The three lowest ³D° levels of Li⁺, with all forces screened at κ = 0.03

Two electrons move in continuous space around a fixed nucleus of charge 3. In atomic units,
H = p₁²/2 + p₂²/2 − 3exp(−0.03r₁)/r₁ − 3exp(−0.03r₂)/r₂ + exp(−0.03r₁₂)/r₁₂.
The ³D° sector has L = 2, odd parity and antisymmetry in the positions of 1 and 2. It has no s orbitals, so its continuum starts at E∞, the screened 2p energy of Li²⁺. Enclose its lowest levels E₁ ≤ E₂ ≤ E₃, relative to the binding energies Bₖ = E∞ − Eₖ, taking the bound on E₄ from a homotopy.

Bounds and the final ranges are rounded outwards (lower ends down, upper ends up), but Ritz values along the path to the nearest. Gaps, shortfalls and margins come from the printed numbers, unless stated otherwise.

The start. Dropping exp(−0.03r₁₂)/r₁₂ leaves H(0), two electrons in −3exp(−0.03r)/r. Counting nodes in interval arithmetic gives −1.03720701687 ≤ E∞ ≤ −1.03720701680. Every other orbital with l ≥ 1 lies above −0.42, and twice that exceeds E∞, so below E∞ one electron stays in 2p. Screening raises a level by between 0 and 0.09:
orbital | Coulomb | screened ≥ | Coulomb + 0.09
3d | −0.500000 | −0.414555 | −0.410000
4d | −0.281250 | −0.200053 | −0.191250
5d | −0.180000 | −0.103895 | −0.090000
6d | −0.125000 | −0.054647 | −0.035000
7d | −0.091837 | −0.027721 | −0.001837
8d | −0.070313 | −0.012759 | 0.019687
9d | −0.055556 | −0.004750 | 0.034444
Adding E∞, the lowest ³D° levels of H(0) are at least −1.45177 (2p3d), −1.23727 (2p4d), −1.14111 (2p5d), −1.09186 (2p6d), −1.06493 (2p7d), −1.04997 (2p8d) and −1.04196 (2p9d).

The homotopy. H(t) = H(0) + t exp(−0.03r₁₂)/r₁₂ increases with t, so a lower bound on a level holds for all later t. Each step picks a t at which level j is still under the known bound ρ on level j + 1, and bounds level j by Temple's inequality, Eⱼ ≥ ⟨H⟩ − σ²/(ρ − ⟨H⟩), for a function of 147 terms with variance σ². It starts from H(0)'s level 7, and rounds each bound down:
t | known | ⟨H(t)⟩ | σ² | new
0.525 | E₇ ≥ −1.04196 | −1.042168 | 3.39e-8 | E₆ ≥ −1.04234
0.99 | E₆ ≥ −1.04234 | −1.042526 | 4.03e-8 | E₅ ≥ −1.04275
1 | E₅ ≥ −1.04275 | −1.052052 | 1.04e-7 | E₄ ≥ −1.05207
So the index falls from 7 to 4, and that level's Ritz value at t = 1 is −1.05205.

The lowest Ritz values along the path, in the homotopy's space of 147 terms:
t | E₁ | E₂ | E₃ | E₄ | E₅
0 | −1.45176 | −1.23726 | −1.14110 | −1.09185 | −1.06492
0.25 | −1.38361 | −1.20163 | −1.12064 | −1.07964 | −1.05764
0.5 | −1.32113 | −1.16919 | −1.10229 | −1.06892 | −1.05145
0.75 | −1.26440 | −1.14005 | −1.08609 | −1.05971 | −1.04636
1 | −1.21350 | −1.11434 | −1.07213 | −1.05205 | −1.04239

Temple and Lehmann. Take the bound on E₄ as ρ = −1.05207. No level lies between E₃ and ρ, so (H − E₃)(H + 1.05207) ≥ 0. Any ψ with ⟨H⟩ < −1.05207 and variance σ² then gives E₃ ≥ ⟨H⟩ − σ²/(−1.05207 − ⟨H⟩). Temple's bound uses the third Rayleigh–Ritz function, and Lehmann's the function that maximizes the right-hand side, among
ψ = [Aw₂P(Ω) + Aw₁P(Ω − 2)] exp(−1.5r₁ − 0.52r₂) + Aw₂P(Ω − 2) exp(−2.2r₁ − 2.2r₂) − (1 ↔ 2),
where wⱼ = xⱼ + iyⱼ, A = w₁z₂ − z₁w₂, and each P(n) is any polynomial of degree n in r₁, r₂, r₁₂ (absent for n < 0). The table gives the Ritz upper bound, that function's variance, the two lower bounds, and the gap from Lehmann to Ritz.
Ω | terms | Ritz | σ² | Temple | Lehmann | gap/B₃ | seconds
1 | 4 | −0.335 | 0.225 | – | – | – | 0.07
2 | 12 | −1.050 | 0.00694 | – | – | – | 0.3
3 | 28 | −1.0686 | 0.00132 | −1.149 | −1.090 | 0.61 | 0.5
4 | 55 | −1.0715 | 3.52e-4 | −1.090 | −1.0735 | 0.057 | 0.9
5 | 96 | −1.072057 | 6.29e-5 | −1.0753 | −1.07224 | 0.0052 | 2
6 | 154 | −1.072123 | 1.01e-5 | −1.07263 | −1.072140 | 4.9e-4 | 4
Up to Ω = 2 the Ritz value exceeds −1.05207, so no lower bound is given. At Ω = 3, by the unrounded values, Lehmann gives up about 4.4e-4 in ⟨H⟩ to cut σ² from 0.00132 to 3.39e-4. Interval arithmetic certifies −1.072140 ≤ E₃ ≤ −1.072123, and the upper bound gives the scale B₃ ≈ 0.03492.

A certificate of 10 terms:
ψ = (1 + 0.13r₁₂ − 0.07r₂² − 0.033r₂r₁₂ + 0.0057r₂³ + 0.0018r₂²r₁₂) Aw₂ exp(−1.5r₁ − 0.52r₂) + (0.14 − 0.031r₂ + 0.013r₁₂) Aw₁ exp(−1.5r₁ − 0.52r₂) + (1.5r₁₂) Aw₂ exp(−2.2r₁ − 2.2r₂) − (1 ↔ 2)
has ⟨H⟩ ≈ −1.0686 and σ² ≈ 4.01e-4. Subtracting 4.01e-4/0.01653 gives E₃ ≥ −1.093, which is 0.60 B₃ short of the upper bound. Refitting without each term in turn, with unrounded coefficients, multiplies the shortfall by 1.9, 1.7, 2.2, 1.7, 2.3, 1.5, 1.4, 1.2, 1.1, 1.3.

What mattered for E₃. With the space at Ω = 5 restricted in one way at a time, the unrounded bounds lie this far from the unrounded Ritz value at Ω = 6, in units of B₃:
restriction | terms | Ritz above | Lehmann below
full space | 96 | 0.0019 | 0.0031
without exp(−2.2r₁ − 2.2r₂) | 76 | 0.0033 | 0.017
no r₁₂ in P | 41 | 0.011 | 0.27
even powers of r₁₂ in P | 60 | 0.0031 | 0.15
P linear in r₁₂ | 68 | 0.0019 | 0.010
P quadratic in r₁₂ | 84 | 0.0019 | 0.0034
only the factor Aw₂ | 76 | 0.0021 | 0.0060

Level 2. The lower bound on E₃, rounded down, now serves as ρ = −1.0722, with
ψ = [Aw₂P(Ω) + Aw₁P(Ω − 2)] exp(−1.5r₁ − 0.65r₂) + Aw₂P(Ω − 2) exp(−2.2r₁ − 2.2r₂) − (1 ↔ 2).
Ω | terms | Ritz | σ² | Temple | Lehmann | gap/B₂ | seconds
1 | 4 | −1.094 | 0.00661 | −1.40 | −1.22 | 1.6 | 0.1
2 | 12 | −1.112 | 0.00109 | −1.140 | −1.127 | 0.19 | 0.4
3 | 28 | −1.1141 | 1.98e-4 | −1.1189 | −1.1154 | 0.017 | 0.8
4 | 55 | −1.114331 | 1.81e-5 | −1.11477 | −1.114428 | 0.0013 | 1
5 | 96 | −1.1143440 | 1.60e-6 | −1.114382 | −1.1143505 | 8.4e-5 | 3
6 | 154 | −1.11434475 | 7.75e-8 | −1.1143466 | −1.11434507 | 4.1e-6 | 6
So −1.11434507 ≤ E₂ ≤ −1.11434475, and the upper bound gives the scale B₂ ≈ 0.07714.

A certificate of 9 terms:
ψ = (1 − 0.27r₂ + 0.092r₁₂ + 0.048r₂² − 0.0062r₁r₂ − 0.015r₂r₁₂ + 0.0052r₁r₁₂ − 0.0055r₂³ + 0.00012r₁r₂²) Aw₂ exp(−1.5r₁ − 0.65r₂) − (1 ↔ 2)
has ⟨H⟩ ≈ −1.11393 and σ² ≈ 2.79e-4. Subtracting 2.79e-4/0.04173 gives E₂ ≥ −1.1207, which is 0.082 B₂ short of the upper bound. Refitted without each term in turn, the shortfall grows by factors of 4.9, 2.1, 2.7, 1.7, 1.1, 2.7, 1.1, 2.9, 1.0.

Uncertified moments of three trial functions for E₂, where a cusp is the mean logarithmic slope of ψ/A at contact:
function | Ritz, Ω = 2 | Lehmann, Ω = 2 | Ritz, Ω = 6
⟨r₁⟩ = ⟨r₂⟩ | 5.527 | 5.410 | 6.072
⟨r₁₂⟩ | 9.568 | 9.340 | 10.64
⟨1/r₁₂⟩ | 0.1338 | 0.1381 | 0.1216
cusp in r₁ (Kato's value: −1.5) | −1.510 | −1.504 | −1.500

Level 1. The lower bound on E₂, rounded down, now serves as ρ = −1.1144, with
ψ = [Aw₂P(Ω) + Aw₁P(Ω − 2)] exp(−1.5r₁ − 0.87r₂) + Aw₂P(Ω − 2) exp(−2.2r₁ − 2.2r₂) − (1 ↔ 2).
Ω | terms | Ritz | σ² | Temple | Lehmann | gap/B₁ | seconds
0 | 1 | −1.195 | 0.0100 | −1.32 | −1.32 | 0.71 | 0.07
1 | 4 | −1.211846 | 0.001282 | −1.226 | −1.224 | 0.069 | 0.1
2 | 12 | −1.213435 | 1.05e-4 | −1.2145 | −1.21396 | 0.0030 | 0.5
3 | 28 | −1.2135011 | 9.91e-6 | −1.213602 | −1.213559 | 3.3e-4 | 0.9
4 | 55 | −1.21350397 | 8.76e-7 | −1.2135129 | −1.2135100 | 3.4e-5 | 2
5 | 96 | −1.21350411 | 8.55e-8 | −1.21350498 | −1.21350470 | 3.3e-6 | 3
6 | 154 | −1.2135041224 | 4.65e-9 | −1.213504170 | −1.213504157 | 2.0e-7 | 6
So −1.213504157 ≤ E₁ ≤ −1.2135041224, and the upper bound gives the scale B₁ ≈ 0.1763.

A certificate of 8 terms:
ψ = (1 + 0.19r₁₂ + 0.041r₂² − 0.034r₁r₂ − 0.019r₂r₁₂ + 0.034r₁r₁₂ − 0.013r₁₂² + 0.0016r₂r₁₂²) Aw₂ exp(−1.5r₁ − 0.87r₂) − (1 ↔ 2)
has ⟨H⟩ ≈ −1.213377 and σ² ≈ 4.37e-5. Subtracting 4.37e-5/0.098977 gives E₁ ≥ −1.21382, which is 0.0018 B₁ short of the upper bound. Refitted without each term in turn, the shortfall grows by factors of 75, 13, 16, 11, 1.7, 11, 2.5, 2.1.

Where the slack in E₁ is. By quadrature, each range of the larger distance holds these shares of the Ritz function's probability and variance:
max(r₁, r₂) | probability at Ω = 5 | σ² at Ω = 2 | σ² at Ω = 5
below 0.7 | < 0.1% | 4.2% | 2.2%
0.7 to 2 | 1.8% | 53.7% | 29.3%
2 to 5 | 52.1% | 28.2% | 60.7%
5 to 10 | 44.4% | 9.5% | 6.3%
above 10 | 1.7% | 4.4% | 1.5%

What the starting level buys:
start at t = 0 | steps in t | E₄ ≥ | margin over E₃'s upper bound, in B₃
E₄ ≥ −1.09186 | none | −1.09186 | too low
E₅ ≥ −1.06493 | 0.595 | −1.06565 | 0.19
E₆ ≥ −1.04997 | 0.555, 1 | −1.05211 | 0.57
E₇ ≥ −1.04196 | 0.525, 0.99, 1 | −1.05207 | 0.57

What follows. One unit of energy is about 27.211 eV, and the approximate values come from the lower ends. The last 2 columns show how far each lower bound falls short of the best upper one, divided by that level's scale.
k | Bₖ | ≈ Bₖ in eV | H(0) | Lehmann
1 | 0.1762971055 to 0.1762971402 | 4.80 | 1.4 | 2.0e-7
2 | 0.07713773 to 0.07713806 | 2.10 | 1.6 | 4.1e-6
3 | 0.034915 to 0.034933 | 0.950 | 2.0 | 4.9e-4
The fourth ³D° level is bound by at most 0.015.